Temple and Schur bounds for Cu₆ as a triangular antiprism

All 6 sites are Cu²⁺ (s = 1/2). H = Σ J Sᵢ·Sⱼ over 12 bonds (model values, cm⁻¹):
J = 30 on 1–4, 1–5, 2–5, 2–6, 3–4, 3–6
J = −20 on 1–2, 1–3, 2–3, 4–6, 5–6
J = −18 on 4–5
Bound E(S), the lowest energy of total spin S, and find the ground state's spin.

Bounds are rounded outwards (lower ones down, upper ones up), and the terms of Schur's sum are rounded up. Errors and differences come from the printed numbers.

With S(…) summing spins, H is H₀ = −20 S₁·S₃ − 20 S(1,3)·S₂ − 18 S₄·S₅ − 20 S(4,5)·S₆ + 30 S(1,2,3)·S(4,5,6) plus V = −30 S₁·S₆ − 30 S₂·S₄ − 30 S₃·S₅. If S(1,3), S(1,2,3), S(4,5) and S(4,5,6) have spins a, b, c and d, H₀ has Kambe's levels ε = −25 b(b+1) + c(c+1) − 25 d(d+1) + 15 S(S+1) + 43.5. Piece by piece,
  −30 S₁·S₆ ≥ −30×(1/2)×(1/2) = −7.5
  −30 S₂·S₄ ≥ −30×(1/2)×(1/2) = −7.5
  −30 S₃·S₅ ≥ −30×(1/2)×(1/2) = −7.5
So V ≥ −7.5 − 7.5 − 7.5 = −22.5.

By Weyl, a sector's nth level is at least its nth ε − 22.5; ρ is this bound for n = 2. Its first Kambe state has ⟨H⟩ = η ≥ E, where each bond of V adds J × projection factors × the dot product of the groups it joins. V's squared elements w to other states follow from 6j symbols, and only nonzero ones are listed. Temple gives E ≥ η − Σw/(ρ − η) if η < ρ. The Schur complement gives E ≥ L if L < ρ and Σ w/(ε − 22.5 − L) ≤ η − L.

S = 0, 5 multiplets: (a, b, c, d) = (1, 3/2, 1, 3/2) at ε = −142, (0, 1/2, 0, 1/2) at 6, (1, 1/2, 0, 1/2) at 6, (0, 1/2, 1, 1/2) at 8, …
  η = −142 − 30×(1/3)×(1/3)×(−15/4) − 30×(1/3)×(1/3)×(−15/4) − 30×(1/3)×(1/3)×(−15/4) = −104.5, and ρ = −16.5.
  To (0, 1/2, 0, 1/2) at 6: w = 30²×1/8 = 112.5
  To (1, 1/2, 0, 1/2) at 6: w = (−2×30 − 30)²×1/24 = 337.5
  To (0, 1/2, 1, 1/2) at 8: w = (−2×30 − 30)²×1/24 = 337.5
  To (1, 1/2, 1, 1/2) at 8: w = (−2×30 − 2×30 + 30)²×1/72 = 112.5
  Temple: E ≥ −104.5 − 900/88 ≥ −114.73.
  Schur: L = −113.67 works, as 112.5/97.17 + 337.5/97.17 + 337.5/99.17 + 112.5/99.17 ≤ 1.1578 + 3.4733 + 3.4033 + 1.1345 = 9.1689 ≤ 9.17.

S = 1, 9 multiplets: (a, b, c, d) = (1, 3/2, 1, 3/2) at ε = −112, (1, 3/2, 0, 1/2) at −39, (0, 1/2, 1, 3/2) at −37, (1, 1/2, 1, 3/2) at −37, …
  η = −112 − 30×(1/3)×(1/3)×(−11/4) − 30×(1/3)×(1/3)×(−11/4) − 30×(1/3)×(1/3)×(−11/4) = −84.5, and ρ = −61.5.
  To (0, 1/2, 0, 1/2) at 36: w = 30²×5/72 = 62.5
  To (1, 1/2, 0, 1/2) at 36: w = (−2×30 − 30)²×5/216 = 187.5
  To (0, 1/2, 1, 1/2) at 38: w = (−2×30 − 30)²×5/216 = 187.5
  To (1, 1/2, 1, 1/2) at 38: w = (−2×30 − 2×30 + 30)²×5/648 = 62.5
  Temple: E ≥ −84.5 − 500/23 ≥ −106.24.
  Schur: L = −89.32 works, as 62.5/102.82 + 187.5/102.82 + 187.5/104.82 + 62.5/104.82 ≤ 0.608 + 1.824 + 1.789 + 0.597 = 4.818 ≤ 4.82.

Diagonalization certifies −110.314 ≤ E(0) ≤ −110.313. Errors from that upper end, relative to η − E ≈ −104.5 + 110.313 = 5.813, with Schur and Ritz keeping the lowest Kambe states exactly:
  Weyl: ≥ −164.5 (932%)
  Temple: ≥ −114.73 (76%)
  1 state: ≥ −113.67 (58%), ≤ −104.5 (100%)
  3 states: ≥ −111.48 (20%), ≤ −107.80 (43%)
Second-order perturbation theory, −104.5 − 112.5/148 − 337.5/148 − 337.5/150 − 112.5/150 ≈ −110.54, is too low by 3.9% of η − E.

For other spins Weyl gives E(2) ≥ −74.5 from (1, 3/2, 1, 3/2), E(3) ≥ 15.5 from (1, 3/2, 1, 3/2). So S = 0 is lowest, by between −89.32 + 110.313 = 20.993 and −84.5 + 110.314 = 25.814 cm⁻¹.